A quantum dot of 22 unit cubes in three layers

Layer 1:
· · A B ·
· · C D ·
E F G H ·
· · · · ·

Layer 2:
· · I J ·
· · K L M
N O P Q R
S · · · ·

Layer 3:
· · T · ·
· · · U ·
V · · · ·
· · · · ·

Layers are stacked along z, with x to the right and y up the page. Bound the lowest eigenvalue λ of the continuum −∇² in the union of A to V, with ψ = 0 on its surface. Then bound the probabilities of some well-occupied cubes.

Bounds, including those on probabilities, are rounded outwards (lower ones down, upper ones up). Gaps and the probabilities' ranges come from the printed bounds.

Enlarging the dot lowers λ, so the enclosing 5×4×3 box gives λ ≥ π²(1/25 + 1/16 + 1/9) ≥ 2.108. The ball of the same volume 22, with a radius just under 1.7383, lies lower too (Faber–Krahn), so λ ≥ π²/1.7383² ≥ 3.266. Along a wall-to-wall chord of length ℓ, the kinetic energy is at least π²/ℓ² per unit probability. Summed over the axis-parallel chords through a point, 1/ℓ² is 1/9 + 1/9 + 1/9 = 1/3 in L; 1/25 + 1/9 + 1/4 = 361/900 in N, P and Q; 1/16 + 1/9 + 1/4 = 61/144 in G and H; 1/9 + 1/9 + 1/4 = 17/36 in A, D, I and K; 1/9 + 1/4 + 1/4 = 11/18 in B, C and J; 1/16 + 1/9 + 1 = 169/144 in E; and no less in F, M, O, R, S, T, U and V. So λ ≥ π²/3 ≥ 3.289.

A plane section, which costs at least its own lowest level (certified separately), can replace two of the chords. Each cube then pays for its section and for the chord normal to it.

normal | sections and their lower bounds | a cheapest cube | λ ≥
x | BDHJLQU 3.26; ACGIKPT 3.47; ENSV 8.10; FO, MR 12.33 | Q: 3.26 + π²/25 | 3.65
y | EFGHNOPQRV 3.01; CDKLMU 4.31; ABIJT 4.69; S 19.73 | G: 3.01 + π²/9 | 4.10
z | IJKLMNOPQRS 2.67; ABCDEFGH 3.47; T, U, V 19.73 | I: 2.67 + π²/9 | 3.76

The inscribed 2×3×2 box ABCDGHIJKLPQ gives λ ≤ 11π²/18 ≤ 6.032. A better trial state mixes the normalized ground states of four boxes, each extended by zero: u₁ on ABCDGHIJKLPQ (2×3×2, level 6.032), u₂ on EFGHNOPQ (4×1×2, level 12.96), u₃ on KLMPQR (3×2×1, level 13.44) and u₄ on DLU (1×1×3, level 20.84). Where they overlap, (∫uᵢuⱼ, ∫∇uᵢ·∇uⱼ) is (0.214, 0.899) for u₁u₂; (0.394, 1.84) for u₁u₃; (0.348, 1.63) for u₁u₄; (0.159, 0.742) for u₂u₃; (0.307, 1.44) for u₃u₄. These are rounded to the safe side, and ψ = 50u₁ + 3u₂ + 4u₃ + 2u₄ has ∫ψ² ≥ 2829.128 and ∫|∇ψ|² ≤ 16867.588, so λ ≤ 5.963.

Hersch's method gives each shared face its own number p, and adds p∫ψ² over that face to the energy on one side and −p∫ψ² on the other, which changes nothing in total. Each cube then separates into intervals with these Robin coefficients at their ends (∞ at walls), and λ is at least the lowest cube's level. The table gives each interval's two coefficients and its ground state, with rounded constants and coordinates measured within the cube, and adds up the exact levels, each rounded down.

cube | x ends: ground state | y | z | level ≥
A | (∞, −0.2): sin(1.43x) | (−0.7, ∞): sin(0.921(1−y)) | (∞, 0): sin(πz/2) | 2.05 + 0.84 + 2.46 = 5.35
B | (0.2, ∞): sin(1.69(1−x)) | (−0.7, ∞): sin(0.921(1−y)) | (∞, −0.3): sin(1.35z) | 2.85 + 0.84 + 1.82 = 5.51
C | (∞, −0.1): sin(1.50x) | (0.3, 0.7): cos(0.945y − 0.31) | (∞, −0.1): sin(1.50z) | 2.26 + 0.89 + 2.26 = 5.41
D | (0.1, ∞): sin(1.63(1−x)) | (0.6, 0.7): cos(1.08y − 0.51) | (∞, −0.4): sin(1.26z) | 2.66 + 1.16 + 1.59 = 5.41
E | (∞, −2.5): sinh(2.46x) | (∞, ∞): sin(πy) | (∞, −0.3): sin(1.35z) | −6.08 + 9.86 + 1.82 = 5.60
F | (2.5, −2.6): cosh(2.60x + 2.0) | (∞, ∞): sin(πy) | (∞, 0): sin(πz/2) | −6.77 + 9.86 + 2.46 = 5.55
G | (2.6, −0.1): sin(1.08x + 0.39) | (∞, −0.3): sin(1.35y) | (∞, 0): sin(πz/2) | 1.17 + 1.82 + 2.46 = 5.45
H | (0.1, ∞): sin(1.63(1−x)) | (∞, −0.6): sin(1.05y) | (∞, −0.4): sin(1.26z) | 2.66 + 1.10 + 1.59 = 5.35
I | (∞, −0.1): sin(1.50x) | (−0.4, ∞): sin(1.26(1−y)) | (0, 3.7): cos(1.25z) | 2.26 + 1.59 + 1.55 = 5.40
J | (0.1, ∞): sin(1.63(1−x)) | (−1.1, ∞): sinh(0.553(1−y)) | (0.3, ∞): sin(1.74(1−z)) | 2.66 − 0.31 + 3.03 = 5.38
K | (∞, −0.2): sin(1.43x) | (0.3, 0.4): cos(0.812y − 0.35) | (0.1, ∞): sin(1.63(1−z)) | 2.05 + 0.65 + 2.66 = 5.36
L | (0.2, 2.9): sin(1.30(1−x) + 0.42) | (0.7, 1.1): cos(1.24y − 0.51) | (0.4, 3.7): sin(1.46(1−z) + 0.38) | 1.69 + 1.53 + 2.13 = 5.35
M | (−2.9, ∞): sinh(2.88(1−x)) | (0.9, ∞): sin(1.99(1−y)) | (∞, ∞): sin(πz) | −8.31 + 3.97 + 9.86 = 5.52
N | (∞, −1.8): sinh(1.68x) | (3.7, ∞): sin(2.54(1−y)) | (0.3, 3.7): sin(1.41(1−z) + 0.37) | −2.82 + 6.45 + 2.00 = 5.63
O | (1.8, −2.6): cosh(2.61x + 0.85) | (∞, ∞): sin(πy) | (0, ∞): cos(πz/2) | −6.79 + 9.86 + 2.46 = 5.53
P | (2.6, −0.1): sin(1.08x + 0.39) | (∞, −0.3): sin(1.35y) | (0, ∞): cos(πz/2) | 1.17 + 1.82 + 2.46 = 5.45
Q | (0.1, 2.2): sin(1.17(1−x) + 0.49) | (∞, −0.7): sin(0.921y) | (0.4, ∞): sin(1.79(1−z)) | 1.36 + 0.84 + 3.20 = 5.40
R | (−2.2, ∞): sinh(2.14(1−x)) | (∞, −0.9): sin(0.542y) | (∞, ∞): sin(πz) | −4.58 + 0.29 + 9.86 = 5.57
S | (∞, ∞): sin(πx) | (∞, −3.7): sinh(3.70y) | (∞, ∞): sin(πz) | 9.86 − 13.66 + 9.86 = 6.06
T | (∞, ∞): sin(πx) | (∞, ∞): sin(πy) | (−3.7, ∞): sinh(3.70(1−z)) | 9.86 + 9.86 − 13.66 = 6.06
U | (∞, ∞): sin(πx) | (∞, ∞): sin(πy) | (−3.7, ∞): sinh(3.70(1−z)) | 9.86 + 9.86 − 13.66 = 6.06
V | (∞, ∞): sin(πx) | (∞, ∞): sin(πy) | (−3.7, ∞): sinh(3.70(1−z)) | 9.86 + 9.86 − 13.66 = 6.06

Hence λ ≥ 5.35, set by A, H and L, which beats the planes' 4.10. Subdividing tightens this. Each row below uses the optimal p on its grid for the lower bound, and Rayleigh–Ritz with piecewise triquadratic functions for the upper one. Graded parts grow as 1:3:5 from both ends.

parts per side | numbers p | functions | lower | upper | gap/upper | time
1 | 33 | 71 | 5.41 | 5.77 | 6.2% | 20 ms
2 equal | 396 | 935 | 5.50 | 5.70 | 3.5% | 80 ms
4 equal | 3696 | 9263 | 5.585 | 5.680 | 1.7% | 1.3 s
4 graded | 3696 | 9263 | 5.611 | 5.674 | 1.1% | 1.2 s
6 graded | 13068 | 33431 | 5.638 | 5.670 | 0.56% | 15 s

Add a potential ±v where the ground state has probability P. As a trial state it gives λ(±v) ≤ λ ± vP, so with λ ≤ 5.670, Hersch's lower bounds on λ(+v) and λ(−v) confine P.

place | v | λ(+v) ≥ | λ(−v) ≥ | proved range of P | best trial state
L | 2 | 5.955 | 5.158 | 14.2% to 25.6% | 19.1%
K | 2 | 5.865 | 5.294 | 9.7% to 18.8% | 14.3%
D | 2 | 5.855 | 5.305 | 9.2% to 18.3% | 13.8%